Raising a lower bound one three-body moment at a time: one Be–N σ and one π bond and one unpaired electron of BeN at 1.80 Å

BeN, with its nuclei 1.80 Å apart along z. We keep 5 electrons in 5 atom-centred combinations of ROHF/cc-pVDZ orbitals of the doublet, and freeze the other 6. They are 1 = s(Be), 2 = p(N→Be), 3 = px(Be), 4 = px(N), 5 = py(N).

Let a_p and b_p remove an up and a down electron from orbital p, and E_pq = a_p†a_q + b_p†b_q. Then H = Σ h_pq E_pq + ½ Σ (pq|rs) (E_pq E_rs − δ_qr E_ps) is defined by these rounded integrals, with h_pq = h_qp and (pq|rs) = (qp|rs) = (rs|pq). Any others are set to zero. That can drop small repulsion integrals. With that and the rounding, this H is only a model of the active space. Energies are in millihartree.
h11 = −1504, h22 = −2462, h33 = −1284, h44 = −2308, h55 = −2288, h12 = −123, h34 = −58
(11|11) = 379, (11|22) = 310, (11|33) = 357, (11|44) = 281, (11|55) = 287, (22|22) = 786, (22|33) = 265, (22|44) = 648, (22|55) = 628, (33|33) = 366, (33|44) = 252, (33|55) = 251, (44|44) = 680, (44|55) = 591, (55|55) = 635
(12|12) = 10, (13|13) = 79, (14|14) = 3, (15|15) = 10, (24|24) = 42, (25|25) = 40, (34|34) = 4, (35|35) = 2, (45|45) = 32
(11|12) = 18, (22|12) = −27, (22|34) = −6, (33|12) = 14, (33|34) = −4, (44|12) = −25, (44|34) = −7, (55|12) = −22, (55|34) = −5
(12|34) = 3, (13|14) = 3, (13|23) = 2, (13|24) = 10, (15|25) = 3

E₀ is the lowest energy of this finite-basis H for N↑ = 3 up and N↓ = 2 down electrons. Write u_p = a_p†a_p and d_p = b_p†b_p for the occupations. ⟨H⟩ is linear in the moments, the expectation values of normal-ordered products, which make up the reduced density matrices (RDMs). As H is real, we can take the state to be real, so that a product and its adjoint have the same moment. Minimizing ⟨H⟩ over all values of the moments that meet a chosen set of necessary conditions is a semidefinite program, and gives a lower bound (the variational 2-RDM method, or bootstrap).

The N-representability conditions that we impose are:
- Sum rules: ⟨(N↑ − 3)X⟩ = ⟨(N↓ − 2)X⟩ = 0, where X is 1, a_p†a_q or b_p†b_q.
- Products of occupations have the moments of some probability distribution over determinants. Any other moment has the box bounds ±0.5.
- The square O†O has ⟨O†O⟩ ≥ 0 for every real combination O of the operators in a chosen basis, so that their moment matrix ⟨A†B⟩ is positive semidefinite. It has a block for each way of changing N↑ and N↓: a†a (with b†b and 1), a†b, b†a, aa, ba, bb, a†a†, a†b†, b†b†, a, b, a† and b†. Complete blocks give the P (pair), Q (hole pair) and G (particle–hole) conditions.

This H is small enough to diagonalize, so we do that first. To make a trial state, we take the main kets of the exact lowest state, and optimize and round their amplitudes. This trial state, which we don't normalize, gives an upper bound. In its kets, pq creates the singlet pair a_p†b_q† + a_q†b_p†, pp creates a_p†b_p†, and a lone p creates a_p†.
ψ = 100|12 44 5⟩ + 97|12 34 5⟩ + 94|11 44 5⟩ + 76|22 34 5⟩ + 54|22 44 5⟩ + 38|11 34 5⟩ + 29|22 33 5⟩ + 18|13 24 5⟩ + 17|12 33 5⟩ + 17|12 45 3⟩ + 16|22 45 3⟩ − 15|11 22 5⟩ − 12|33 44 5⟩ + 10|25 34 1⟩ + 10|25 44 1⟩ + 7|11 45 3⟩ + 4|11 33 5⟩
Its energy is U ≈ −6446.319. The orbitals hold 0.97, 1.03, 0.58, 1.42 and 1.00 electrons. By the gap we mean U minus the lower bound, and by a gain or loss a rise or fall of the lower bound.

Let T be a product that moves one or two electrons, and let Π project on a pattern of occupations of some spin orbitals that T leaves alone, its spectators. The Cauchy–Schwarz inequality gives |⟨ΠT⟩| ≤ √(⟨ΠT†T⟩⟨ΠTT†⟩), which is the condition from a 2×2 moment matrix. For T = a1†a2, say, T†T = u2(1 − u1) and TT† = u1(1 − u2). So the right side has the probabilities of the determinants that ΠT acts on and leads to, and our distribution gives both. With one spectator for a T that moves two electrons, or two for a T that moves one, the left sides for all the patterns share a single new three-body moment z: the average of T times the spectators' occupations. Each confines z to an interval, and if the intervals don't meet, the minimizer is ruled out.

We start with these operators in the basis:
Complete blocks: a†a, a†b, b†a, aa, ba, bb, a†a†, a†b†, b†b†
The bound is then −6452.64.

At each step we add one three-body moment with its inequalities. A candidate's conflict is the highest lower end of its intervals minus the lowest upper end, which is never positive in a true state. We work it out for every new moment whose patterns can all occur. Where it is positive, we shortlist the moments with the largest conflicts, the best by a cheap score that uses ψ, and a few at random. We try each candidate by solving again, and keep the best. Those that we show or work through are picked afterwards: the winner, and a random sample of the others. Choices are made before rounding, and ties or very near ties are broken arbitrarily. Gains, losses and computed bounds follow from the rounded gaps, so a very small gain or loss shows as zero. Moments, matrix entries, weights and other diagnostics are each rounded from unrounded values, so they can disagree in the last digits, or show as zero when small. Numbers are computed in floating point unless they are called proved. Proved bounds are rounded outwards, and the windows between them come from the printed numbers. By the minimizer we mean the optimal moments, taken near their analytic centre if they aren't unique.

Step 1. The gap is 6.32. We try 19 candidates, and show 7.
The off-diagonal moments that lower the minimizer's energy most, relative to ψ, are ⟨a2†b5†b2a5⟩ = −0.055 (−0.038 in ψ; coefficient 80 in ⟨H⟩, counting every term with this moment), ⟨a1†b1†b3a3⟩ = −0.031 (−0.023 in ψ; coefficient 158 in ⟨H⟩), ⟨a4†b5†b4a5⟩ = −0.071 (−0.053 in ψ; coefficient 64 in ⟨H⟩) and ⟨a2†b4†b2a4⟩ = −0.045 (−0.037 in ψ; coefficient 84 in ⟨H⟩).
The minimizer's likeliest determinants have these probabilities (and in ψ): u2u4u5d1d4 0.15 (0.15), u2u4u5d1d3 0.14 (0.14), u1u4u5d2d4 0.13 (0.12), u1u4u5d1d4 0.12 (0.13), u2u4u5d2d3 0.090 (0.085), u1u3u5d2d4 0.069 (0.072), u1u4u5d2d3 0.068 (0.070).
(a) Take T = a2†b2†b4a4 and z = ⟨d3T⟩. The minimizer has ⟨T⟩ = −0.0230 (−0.0258 in ψ; coefficient 84 in ⟨H⟩).
For d3 = 1, |z| ≤ √(0 × 0.0048) = 0.0000.
For d3 = 0, |⟨T⟩ − z| ≤ √(0.118 × 0.000638) = 0.0087, so −0.0317 ≤ z ≤ −0.0143.
The conflict is 0.0143, and adding z gains 0.00.
(b) Take T = a2†b3†b2a3 and z = ⟨u1T⟩. The minimizer has ⟨T⟩ = 0.050 (0.0466 in ψ; coefficient 0 in ⟨H⟩).
For u1 = 1, |z| ≤ √(0.080 × 0.0022) = 0.013.
For u1 = 0, |⟨T⟩ − z| ≤ √(0.00095 × 0.14) = 0.012, so 0.038 ≤ z ≤ 0.062.
The conflict is 0.025, and adding z gains 0.25.
Other candidates:
T | spectators | conflict | gain
a1†b1†b3a3 | u2 | 0.012 | 0.01
a1†b2†b3a4 | d1 | 0.035 | 0.22
a2†b2†b4a4 | u1 | 0.018 | 0.04
a1†b3†b1a3 | u2 | 0.017 | 0.16
a2†b5†b2a5 | d1 | 0.021 | 0.18
We keep T = a2†b3†b2a3 with spectator u1.

Step 2. The gap is 6.07. We try 15 candidates, and show 7.
(a) Take T = b1†b2 and z = ⟨u2d4T⟩. The minimizer has ⟨T⟩ = 0.442 (0.450 in ψ; coefficient −246 in ⟨H⟩), ⟨u2T⟩ = 0.247 (0.253 in ψ; coefficient −54 in ⟨H⟩) and ⟨d4T⟩ = 0.280 (0.290 in ψ; coefficient −50 in ⟨H⟩).
For u2 = 1 and d4 = 1, |z| ≤ √(0.1043 × 0.189) = 0.140.
For u2 = 1 and d4 = 0, |⟨u2T⟩ − z| ≤ √(0.0826 × 0.168) = 0.118, so 0.129 ≤ z ≤ 0.365.
For u2 = 0 and d4 = 1, |⟨d4T⟩ − z| ≤ √(0.176 × 0.1558) = 0.166, so 0.114 ≤ z ≤ 0.446.
For u2 = 0 and d4 = 0, |⟨T⟩ − ⟨u2T⟩ − ⟨d4T⟩ + z| ≤ √(0.11 × 0.00029) = 0.006, so 0.079 ≤ z ≤ 0.091.
The conflict is 0.038, and adding z gains 0.04.
(b) Take T = a1†b2†b1a2 and z = ⟨u5T⟩. The minimizer has ⟨T⟩ = 0.3154 (0.302 in ψ; coefficient 20 in ⟨H⟩).
For u5 = 1, |z| ≤ √(0.3445 × 0.2689) = 0.3044.
For u5 = 0, |⟨T⟩ − z| ≤ √(0.00561 × 0.0127) = 0.0084, so 0.3070 ≤ z ≤ 0.3238.
The conflict is 0.0026, and adding z gains 0.07.
Other candidates:
T | spectators | conflict | gain
a1†a2 | d1, d2 | 0.0022 | 0.00
a1†a2 | d1, d4 | 0.040 | 0.04
b1†b2 | u2, u3 | 0.031 | 0.03
b1†b2 | u2, u4 | 0.032 | 0.04
b1†b2 | u2, d3 | 0.042 | 0.05
We keep T = a1†b2†b1a2 with spectator u5.

Step 3. The gap is 6.00. We try 16 candidates, and show 10.
Off the diagonal, the energy is lowered most by ⟨a2†b5†b2a5⟩ = −0.055 (−0.038 in ψ; coefficient 80 in ⟨H⟩), ⟨a4†b5†b4a5⟩ = −0.066 (−0.053 in ψ; coefficient 64 in ⟨H⟩), ⟨a1†b1†b3a3⟩ = −0.027 (−0.023 in ψ; coefficient 158 in ⟨H⟩) and ⟨a2†b4†b2a4⟩ = −0.043 (−0.037 in ψ; coefficient 84 in ⟨H⟩).
(a) Take T = b1†b2 and z = ⟨u1u3T⟩. The minimizer has ⟨T⟩ = 0.443 (0.450 in ψ; coefficient −246 in ⟨H⟩), ⟨u1T⟩ = 0.194 (0.1971 in ψ; coefficient 36 in ⟨H⟩) and ⟨u3T⟩ = 0.099 (0.1003 in ψ; coefficient 28 in ⟨H⟩).
For u1 = 1 and u3 = 1, |z| ≤ √(0.10 × 0) = 0.000.
For u1 = 1 and u3 = 0, |⟨u1T⟩ − z| ≤ √(0.178 × 0.1599) = 0.169, so 0.025 ≤ z ≤ 0.363.
For u1 = 0 and u3 = 1, |⟨u3T⟩ − z| ≤ √(0.0581 × 0.081) = 0.069, so 0.030 ≤ z ≤ 0.168.
For u1 = 0 and u3 = 0, |⟨T⟩ − ⟨u1T⟩ − ⟨u3T⟩ + z| ≤ √(0.1293 × 0.272) = 0.188, so −0.338 ≤ z ≤ 0.038.
The conflict is 0.030, and adding z gains 0.03.
(b) Take T = a1†b2†b3a4 and z = ⟨d4T⟩. The minimizer has ⟨T⟩ = 0.034 (0.0337 in ψ; coefficient 0 in ⟨H⟩).
For d4 = 1, |z| ≤ √(0 × 0.093) = 0.000.
For d4 = 0, |⟨T⟩ − z| ≤ √(0.16 × 0.000092) = 0.004, so 0.030 ≤ z ≤ 0.038.
The conflict is 0.030, and adding z gains 0.11.
Other candidates:
T | spectators | conflict | gain
a1†a2 | u4, d2 | 0.030 | 0.05
a1†a2 | d2, d3 | 0.051 | 0.04
a1†a2 | d2, d4 | 0.048 | 0.05
a1†a2†a4a3 | d3 | 0.0018 | 0.05
b1†b2 | u1, d4 | 0.034 | 0.04
b1†b2 | u2, d4 | 0.037 | 0.04
b3†b4 | u1, d1 | 0.039 | 0.03
b3†b4 | u3, u5 | 0.0010 | 0.01
We keep T = a1†b2†b3a4 with spectator d4.

Step 4. The gap is 5.89. We try 15 candidates, and show 10.
The minimizer's likeliest determinants have these probabilities (and in ψ): u2u4u5d1d3 0.16 (0.14), u1u4u5d1d4 0.15 (0.13), u2u4u5d1d4 0.10 (0.15), u1u4u5d2d3 0.092 (0.070), u1u3u5d2d4 0.088 (0.072), u1u4u5d2d4 0.086 (0.12), u2u3u5d1d4 0.073 (0.056).
(a) Take T = a1†a2 and z = ⟨d2d4T⟩. The minimizer has ⟨T⟩ = 0.436 (0.444 in ψ; coefficient −246 in ⟨H⟩), ⟨d2T⟩ = 0.221 (0.2210 in ψ; coefficient −54 in ⟨H⟩) and ⟨d4T⟩ = 0.285 (0.299 in ψ; coefficient −50 in ⟨H⟩).
For d2 = 1 and d4 = 1, |z| ≤ √(0.1058 × 0.175) = 0.136.
For d2 = 1 and d4 = 0, |⟨d2T⟩ − z| ≤ √(0.0817 × 0.109) = 0.094, so 0.127 ≤ z ≤ 0.315.
For d2 = 0 and d4 = 1, |⟨d4T⟩ − z| ≤ √(0.181 × 0.1546) = 0.167, so 0.118 ≤ z ≤ 0.452.
For d2 = 0 and d4 = 0, |⟨T⟩ − ⟨d2T⟩ − ⟨d4T⟩ + z| ≤ √(0.18 × 0) = 0.000, so 0.070 ≤ z ≤ 0.070.
The conflict is 0.057, and adding z gains 0.07.
(b) Take T = b1†b2 and z = ⟨u1d3T⟩. The minimizer has ⟨T⟩ = 0.444 (0.450 in ψ; coefficient −246 in ⟨H⟩), ⟨u1T⟩ = 0.194 (0.1971 in ψ; coefficient 36 in ⟨H⟩) and ⟨d3T⟩ = 0.155 (0.154806 in ψ; coefficient 24 in ⟨H⟩).
For u1 = 1 and d3 = 1, |z| ≤ √(0.092 × 0) = 0.000.
For u1 = 1 and d3 = 0, |⟨u1T⟩ − z| ≤ √(0.192 × 0.1592) = 0.175, so 0.019 ≤ z ≤ 0.369.
For u1 = 0 and d3 = 1, |⟨d3T⟩ − z| ≤ √(0.0780 × 0.163) = 0.113, so 0.042 ≤ z ≤ 0.268.
For u1 = 0 and d3 = 0, |⟨T⟩ − ⟨u1T⟩ − ⟨d3T⟩ + z| ≤ √(0.1087 × 0.191) = 0.144, so −0.239 ≤ z ≤ 0.049.
The conflict is 0.042, and adding z gains 0.07.
Other candidates:
T | spectators | conflict | gain
a1†a2 | u4, d2 | 0.031 | 0.05
a1†a2 | d1, d3 | 0.050 | 0.06
a1†a2 | d1, d4 | 0.047 | 0.07
a1†a2 | d2, d3 | 0.052 | 0.07
a3†a4 | d1, d3 | 0.021 | 0.01
b1†b2 | u1, u3 | 0.030 | 0.04
b1†b2 | u2, u3 | 0.030 | 0.04
b1†b2 | u2, d3 | 0.042 | 0.07
We keep T = a1†a2 with spectators d2 and d4.

Step 5. The gap is 5.82. We try 16 candidates, and show 7.
Off the diagonal, the energy is lowered most by ⟨a2†b5†b2a5⟩ = −0.055 (−0.038 in ψ; coefficient 80 in ⟨H⟩), ⟨a4†b5†b4a5⟩ = −0.065 (−0.053 in ψ; coefficient 64 in ⟨H⟩), ⟨a1†b1†b3a3⟩ = −0.0259 (−0.0229 in ψ; coefficient 158 in ⟨H⟩) and ⟨a2†b4†b2a4⟩ = −0.042 (−0.037 in ψ; coefficient 84 in ⟨H⟩).
Take T = a2†b2†b4a4 and z = ⟨d1T⟩. The minimizer has ⟨T⟩ = −0.023 (−0.0258 in ψ; coefficient 84 in ⟨H⟩).
For d1 = 1, |z| ≤ √(0.13 × 0) = 0.000.
For d1 = 0, |⟨T⟩ − z| ≤ √(0 × 0.017) = 0.000, so −0.023 ≤ z ≤ −0.023.
The conflict is 0.023, and adding z gains 0.23.
Other candidates:
T | spectators | conflict | gain
a1†a2 | u3, d2 | 0.026 | 0.02
a1†a2 | d2, d5 | 0.0058 | 0.01
a3†a4 | d1, d4 | 0.023 | 0.02
b1†b2 | u2, u4 | 0.033 | 0.06
a2†b2†b4a4 | u1 | 0.023 | 0.10
a2†b2†b4a4 | d3 | 0.023 | 0.09
We keep T = a2†b2†b4a4 with spectator d1.

Step 6. The gap is 5.59. We try 15 candidates, and show 7.
Take T = a1†a2 and z = ⟨u4d1T⟩. The minimizer has ⟨T⟩ = 0.437 (0.444 in ψ; coefficient −246 in ⟨H⟩), ⟨u4T⟩ = 0.334 (0.346 in ψ; coefficient −50 in ⟨H⟩) and ⟨d1T⟩ = 0.218 (0.223 in ψ; coefficient 36 in ⟨H⟩).
For u4 = 1 and d1 = 1, |z| ≤ √(0.281 × 0.1553) = 0.209.
For u4 = 1 and d1 = 0, |⟨u4T⟩ − z| ≤ √(0.1340 × 0.190) = 0.160, so 0.174 ≤ z ≤ 0.494.
For u4 = 0 and d1 = 1, |⟨d1T⟩ − z| ≤ √(0.075 × 0) = 0.000, so 0.218 ≤ z ≤ 0.218.
For u4 = 0 and d1 = 0, |⟨T⟩ − ⟨u4T⟩ − ⟨d1T⟩ + z| ≤ √(0.0557 × 0.092) = 0.072, so 0.043 ≤ z ≤ 0.187.
The conflict is 0.031, and adding z gains 0.08.
Other candidates:
T | spectators | conflict | gain
a1†a2 | u3, d1 | 0.025 | 0.02
a3†a4 | d1, d3 | 0.021 | 0.02
b1†b2 | u1, u4 | 0.023 | 0.08
b1†b2 | u2, u3 | 0.030 | 0.03
b1†b2 | u2, u4 | 0.035 | 0.09
a1†b2†b3a3 | u2 | 0.010 | 0.10
We keep T = a1†b2†b3a3 with spectator u2.

Step 7. The gap is 5.49. We try 15 candidates, and show 9.
Off the diagonal, the energy is lowered most by ⟨a2†b5†b2a5⟩ = −0.053 (−0.038 in ψ; coefficient 80 in ⟨H⟩), ⟨a4†b5†b4a5⟩ = −0.067 (−0.053 in ψ; coefficient 64 in ⟨H⟩), ⟨a2†b4†b2a4⟩ = −0.043 (−0.037 in ψ; coefficient 84 in ⟨H⟩) and ⟨a1†b3†b1a3⟩ = −0.0397 (−0.0371 in ψ; coefficient 158 in ⟨H⟩).
The minimizer's likeliest determinants have these probabilities (and in ψ): u2u4u5d1d3 0.14 (0.14), u1u4u5d1d4 0.13 (0.13), u2u4u5d1d4 0.13 (0.15), u1u4u5d2d4 0.10 (0.12), u1u3u5d2d4 0.090 (0.072), u2u4u5d2d3 0.082 (0.085), u1u4u5d2d3 0.075 (0.070).
(a) Take T = a3†a4 and z = ⟨u1d1T⟩. The minimizer has ⟨T⟩ = 0.348 (0.3510 in ψ; coefficient −116 in ⟨H⟩), ⟨u1T⟩ = 0.156 (0.15604 in ψ; coefficient −6 in ⟨H⟩) and ⟨d1T⟩ = 0.163 (0.1601 in ψ; coefficient 0 in ⟨H⟩).
For u1 = 1 and d1 = 1, |z| ≤ √(0.16 × 0) = 0.000.
For u1 = 1 and d1 = 0, |⟨u1T⟩ − z| ≤ √(0.180 × 0.0936) = 0.130, so 0.026 ≤ z ≤ 0.286.
For u1 = 0 and d1 = 1, |⟨d1T⟩ − z| ≤ √(0.273 × 0.0766) = 0.145, so 0.018 ≤ z ≤ 0.308.
For u1 = 0 and d1 = 0, |⟨T⟩ − ⟨u1T⟩ − ⟨d1T⟩ + z| ≤ √(0.131 × 0.0551) = 0.085, so −0.114 ≤ z ≤ 0.056.
The conflict is 0.026, and adding z gains 0.03.
(b) Take T = b1†b2 and z = ⟨u2u4T⟩. The minimizer has ⟨T⟩ = 0.444 (0.450 in ψ; coefficient −246 in ⟨H⟩), ⟨u2T⟩ = 0.249 (0.253 in ψ; coefficient −54 in ⟨H⟩) and ⟨u4T⟩ = 0.345 (0.356 in ψ; coefficient −50 in ⟨H⟩).
For u2 = 1 and u4 = 1, |z| ≤ √(0.1349 × 0.281) = 0.195.
For u2 = 1 and u4 = 0, |⟨u2T⟩ − z| ≤ √(0.0529 × 0.077) = 0.064, so 0.185 ≤ z ≤ 0.313.
For u2 = 0 and u4 = 1, |⟨u4T⟩ − z| ≤ √(0.190 × 0.1546) = 0.171, so 0.174 ≤ z ≤ 0.516.
For u2 = 0 and u4 = 0, |⟨T⟩ − ⟨u2T⟩ − ⟨u4T⟩ + z| ≤ √(0.092 × 0) = 0.000, so 0.150 ≤ z ≤ 0.150.
The conflict is 0.035, and adding z gains 0.08.
Other candidates:
T | spectators | conflict | gain
a1†a2 | u3, d1 | 0.026 | 0.03
a1†a2 | u3, d2 | 0.027 | 0.04
a1†a2 | u4, d2 | 0.033 | 0.08
a3†a4 | u2, d1 | 0.025 | 0.03
a3†a4 | u2, d2 | 0.025 | 0.03
a3†b4†b5a5 | u4 | 0.00051 | 0.00
a2†b5†b2a5 | d1 | 0.021 | 0.15
We keep T = a2†b5†b2a5 with spectator d1.

Step 8. The gap is 5.34. We try 15 candidates, and show 10.
(a) Take T = a3†a4 and z = ⟨u2d2T⟩. The minimizer has ⟨T⟩ = 0.349 (0.3510 in ψ; coefficient −116 in ⟨H⟩), ⟨u2T⟩ = 0.196 (0.19643 in ψ; coefficient −12 in ⟨H⟩) and ⟨d2T⟩ = 0.183 (0.189 in ψ; coefficient −12 in ⟨H⟩).
For u2 = 1 and d2 = 1, |z| ≤ √(0.131 × 0.0528) = 0.083.
For u2 = 1 and d2 = 0, |⟨u2T⟩ − z| ≤ √(0.276 × 0.0821) = 0.151, so 0.045 ≤ z ≤ 0.347.
For u2 = 0 and d2 = 1, |⟨d2T⟩ − z| ≤ √(0.180 × 0.0921) = 0.129, so 0.054 ≤ z ≤ 0.312.
For u2 = 0 and d2 = 0, |⟨T⟩ − ⟨u2T⟩ − ⟨d2T⟩ + z| ≤ √(0.15 × 0) = 0.000, so 0.030 ≤ z ≤ 0.030.
The conflict is 0.024, and adding z gains 0.02.
(b) Take T = b1†b2 and z = ⟨u2u4T⟩. The minimizer has ⟨T⟩ = 0.443 (0.450 in ψ; coefficient −246 in ⟨H⟩), ⟨u2T⟩ = 0.248 (0.253 in ψ; coefficient −54 in ⟨H⟩) and ⟨u4T⟩ = 0.344 (0.356 in ψ; coefficient −50 in ⟨H⟩).
For u2 = 1 and u4 = 1, |z| ≤ √(0.1350 × 0.279) = 0.194.
For u2 = 1 and u4 = 0, |⟨u2T⟩ − z| ≤ √(0.0528 × 0.078) = 0.064, so 0.184 ≤ z ≤ 0.312.
For u2 = 0 and u4 = 1, |⟨u4T⟩ − z| ≤ √(0.188 × 0.1552) = 0.171, so 0.173 ≤ z ≤ 0.515.
For u2 = 0 and u4 = 0, |⟨T⟩ − ⟨u2T⟩ − ⟨u4T⟩ + z| ≤ √(0.092 × 0) = 0.000, so 0.149 ≤ z ≤ 0.149.
The conflict is 0.035, and adding z gains 0.08.
Other candidates:
T | spectators | conflict | gain
a1†a2 | u3, d1 | 0.026 | 0.04
a1†a2 | u3, d2 | 0.027 | 0.04
a3†a4 | u1, d1 | 0.025 | 0.02
a3†a4 | u2, d1 | 0.025 | 0.02
b1†b2 | u1, u3 | 0.029 | 0.05
b1†b2 | u5, d5 | 0.010 | 0.17
a2†b1†b5a5 | d3 | 0.0025 | 0.03
a2†b2†b5a5 | u1 | 0.0028 | 0.08
We keep T = b1†b2 with spectators u5 and d5.

Step 9. The gap is 5.17. We try 15 candidates, and show 7.
Off the diagonal, the energy is lowered most by ⟨a4†b5†b4a5⟩ = −0.067 (−0.053 in ψ; coefficient 64 in ⟨H⟩), ⟨a2†b5†b2a5⟩ = −0.049 (−0.038 in ψ; coefficient 80 in ⟨H⟩), ⟨a2†b4†b2a4⟩ = −0.044 (−0.037 in ψ; coefficient 84 in ⟨H⟩) and ⟨a1†b3†b1a3⟩ = −0.0393 (−0.0371 in ψ; coefficient 158 in ⟨H⟩).
(a) Take T = a1†a2 and z = ⟨u4d1T⟩. The minimizer has ⟨T⟩ = 0.438 (0.444 in ψ; coefficient −246 in ⟨H⟩), ⟨u4T⟩ = 0.338 (0.346 in ψ; coefficient −50 in ⟨H⟩) and ⟨d1T⟩ = 0.218 (0.223 in ψ; coefficient 36 in ⟨H⟩).
For u4 = 1 and d1 = 1, |z| ≤ √(0.276 × 0.1566) = 0.208.
For u4 = 1 and d1 = 0, |⟨u4T⟩ − z| ≤ √(0.1366 × 0.186) = 0.159, so 0.179 ≤ z ≤ 0.497.
For u4 = 0 and d1 = 1, |⟨d1T⟩ − z| ≤ √(0.079 × 0) = 0.000, so 0.218 ≤ z ≤ 0.218.
For u4 = 0 and d1 = 0, |⟨T⟩ − ⟨u4T⟩ − ⟨d1T⟩ + z| ≤ √(0.0537 × 0.093) = 0.071, so 0.047 ≤ z ≤ 0.189.
The conflict is 0.029, and adding z gains 0.06.
(b) Take T = b1†b2†b4b3 and z = ⟨u4T⟩. The minimizer has ⟨T⟩ = −0.00605 (−0.0071 in ψ; coefficient 20 in ⟨H⟩).
For u4 = 1, |z| ≤ √(0.000685 × 0.00468) = 0.00179.
For u4 = 0, |⟨T⟩ − z| ≤ √(0.00442 × 0.002497) = 0.00332, so −0.00937 ≤ z ≤ −0.00273.
The conflict is 0.00094, and adding z gains 0.03.
Other candidates:
T | spectators | conflict | gain
a3†a4 | u2, d1 | 0.024 | 0.02
b1†b2 | u1, u4 | 0.032 | 0.07
b1†b2 | u2, u3 | 0.023 | 0.06
b1†b2 | u2, u4 | 0.032 | 0.07
b3†b4 | u1, u4 | 0.013 | 0.02
We keep T = b1†b2 with spectators u1 and u4.

With 9 three-body moments, the bound is −6451.42 and the gap is 5.10. We stop here to keep the program small. This is what each of the earlier moments is now worth:
T | spectators | gain when added | loss if removed now
a2†b3†b2a3 | u1 | 0.25 | 0.44
a1†b2†b1a2 | u5 | 0.07 | 0.02
a1†b2†b3a4 | d4 | 0.11 | 0.07
a1†a2 | d2, d4 | 0.07 | 0.10
a2†b2†b4a4 | d1 | 0.23 | 0.29
a1†b2†b3a3 | u2 | 0.10 | 0.09
a2†b5†b2a5 | d1 | 0.15 | 0.25
b1†b2 | u5, d5 | 0.17 | 0.17
For comparison, complete P, Q and G conditions with our distribution over determinants but none of these inequalities would leave a gap of 6.32. Adding the T1 and T2 conditions as well, ⟨O†O + OO†⟩ ≥ 0 for every cubic O, would leave 0.949.

The sum-of-squares certificate for the conditions that we chose, rounded to rational numbers and verified in exact arithmetic, proves E₀ ≥ −6451.42.

With the trial state, we have proved −6451.42 ≤ E₀ ≤ −6446.31, a window of 5.11. Our earlier diagonalization gave E₀ ≈ −6446.44, so the lower bound is off by 4.98 and the upper by 0.13.